A stack of five layers of electrons and holes

Fermions with the Coulomb interaction fill parallel planes, each with density 1/(πr_s²) and a neutralizing background in that plane, with no tunnelling. In Hartree units, we bound the ground-state energy per particle, ε, for d = 1.5, 5 and 10.

Layer | Height z | Charge | r_s | Flavours | Principal masses
1 | 0 | −1 | 5 | 2 | 5
2 | d | −1 | 4 | 2 | 1, 2
3 | 2d | 1 | 5 | 2 | 5
4 | 4d | 1 | 4 | 4 | 5, 45
5 | 5d | 1 | 6 | 2 | 1, 2

Bounds on ε are rounded outwards (lower ones down, upper ones up). Gaps and the trial's gain come from the printed numbers.

A layer with ν flavours has kinetic energy at least t = 1/(ν m r_s²), and its Fermi sea has the exchange energy −8/(3π√ν r_s), with m the masses' geometric mean and exchange reduced by the ellipse. From above, each layer is independently a sea, a polarized sea or a crystal (a polarized determinant of Gaussians on a triangular lattice). Let x be its share of the particles.

Layer | Share x | t | Exchange | Best state | Kinetic | Potential
1 | 144/838 | 0.00400 | −0.120 | crystal | 0.0189 | −0.2026
2 | 225/838 | 0.0221 | −0.149 | crystal | 0.0590 | −0.2292
3 | 144/838 | 0.00400 | −0.120 | crystal | 0.0189 | −0.2026
4 | 225/838 | 0.00104 | −0.0986 | crystal | 0.0192 | −0.2569
5 | 100/838 | 0.00982 | −0.0993 | crystal | 0.0299 | −0.1572
So Σxt = 0.0088 and ε ≤ −0.187.

From below (Onsager, Lieb–Narnhofer), smear each charge of layer i, and its background, over a ball of radius Rᵢ, and let zᵢⱼ be the layers' distances. By Newton's theorem that can only lower repulsion, and leaves attraction alone if Rᵢ + Rⱼ ≤ zᵢⱼ. The smeared energy is positive, once the self-energies 3x/(5R) are added. A sheet's potential is −2πn|z|, so unsmearing the backgrounds costs xᵢ⟨|zᵢⱼ + h − h′| − zᵢⱼ⟩/r_s,j² for each ordered pair of layers, h and h′ being heights in their balls. Within a layer that's 18xR/(35r_s²). For hollow shells 3/5 and 18/35 become 1/2 and 2/3.

d = 1.5 | 1 | 2 | 3 | 4 | 5
R | 2.34 | 0.84 | 0.66 | 3.58 | 3.8
R/r_s | 0.47 | 0.21 | 0.13 | 0.90 | 0.63
self-energy | 0.0441 | 0.1918 | 0.1562 | 0.0450 | 0.0188
own background | 0.0083 | 0.0072 | 0.0023 | 0.0309 | 0.0065
Opposite charges about touch for 1–3 (2.34 + 0.66 ≤ 3), 2–3 (0.84 + 0.66 ≤ 1.5), 1–4 (2.34 + 3.58 ≤ 6) and 2–4 (0.84 + 3.58 ≤ 4.5). The overlap 4–5 (3.58 + 3.8 > 1.5) costs 0.0112, 1–2 (2.34 + 0.84 > 1.5) costs 0.0016 and 3–4 (0.66 + 3.58 > 3) costs 0.0003. So ε ≥ 0.0088 − 0.4559 − 0.0552 − 0.0131, which certifies −0.516.

d = 5 | 1 | 2 | 3 | 4 | 5
R | 5 | 2.6 | 2.4 | 4.1 | 5.2
R/r_s | 1.0 | 0.65 | 0.48 | 1.0 | 0.87
self-energy | 0.0206 | 0.0620 | 0.0430 | 0.0393 | 0.0138
own background | 0.0177 | 0.0224 | 0.0085 | 0.0354 | 0.0089
Opposite charges about touch for 2–3 (2.6 + 2.4 ≤ 5). The overlap 4–5 (4.1 + 5.2 > 5) costs 0.0013 and 1–2 (5 + 2.6 > 5) costs 0.0004. So ε ≥ 0.0088 − 0.1787 − 0.0929 − 0.0017, which certifies −0.265.

d = 10 | 1 | 2 | 3 | 4 | 5
R | 5.4 | 4.3 | 5.4 | 4.3 | 6.5
R/r_s | 1.1 | 1.1 | 1.1 | 1.1 | 1.1
self-energy | 0.0191 | 0.0375 | 0.0191 | 0.0375 | 0.0110
own background | 0.0191 | 0.0371 | 0.0191 | 0.0371 | 0.0111
Opposite charges about touch for 2–3 (4.3 + 5.4 ≤ 10). The overlap 4–5 costs less than 0.0001. So ε ≥ 0.0088 − 0.1242 − 0.1235 − 0.0001, which certifies −0.239.

ε ≥ | d = 1.5 | d = 5 | d = 10
equal shells | −0.684 (R = 0.75) | −0.276 (R = 2.5) | −0.252 (R = 3.8)
unequal shells | −0.463 | −0.262 | −0.249
unequal balls | −0.516 | −0.265 | −0.239
best gap/0.196, the trial's gain over Σxt | 141% | 38% | 27%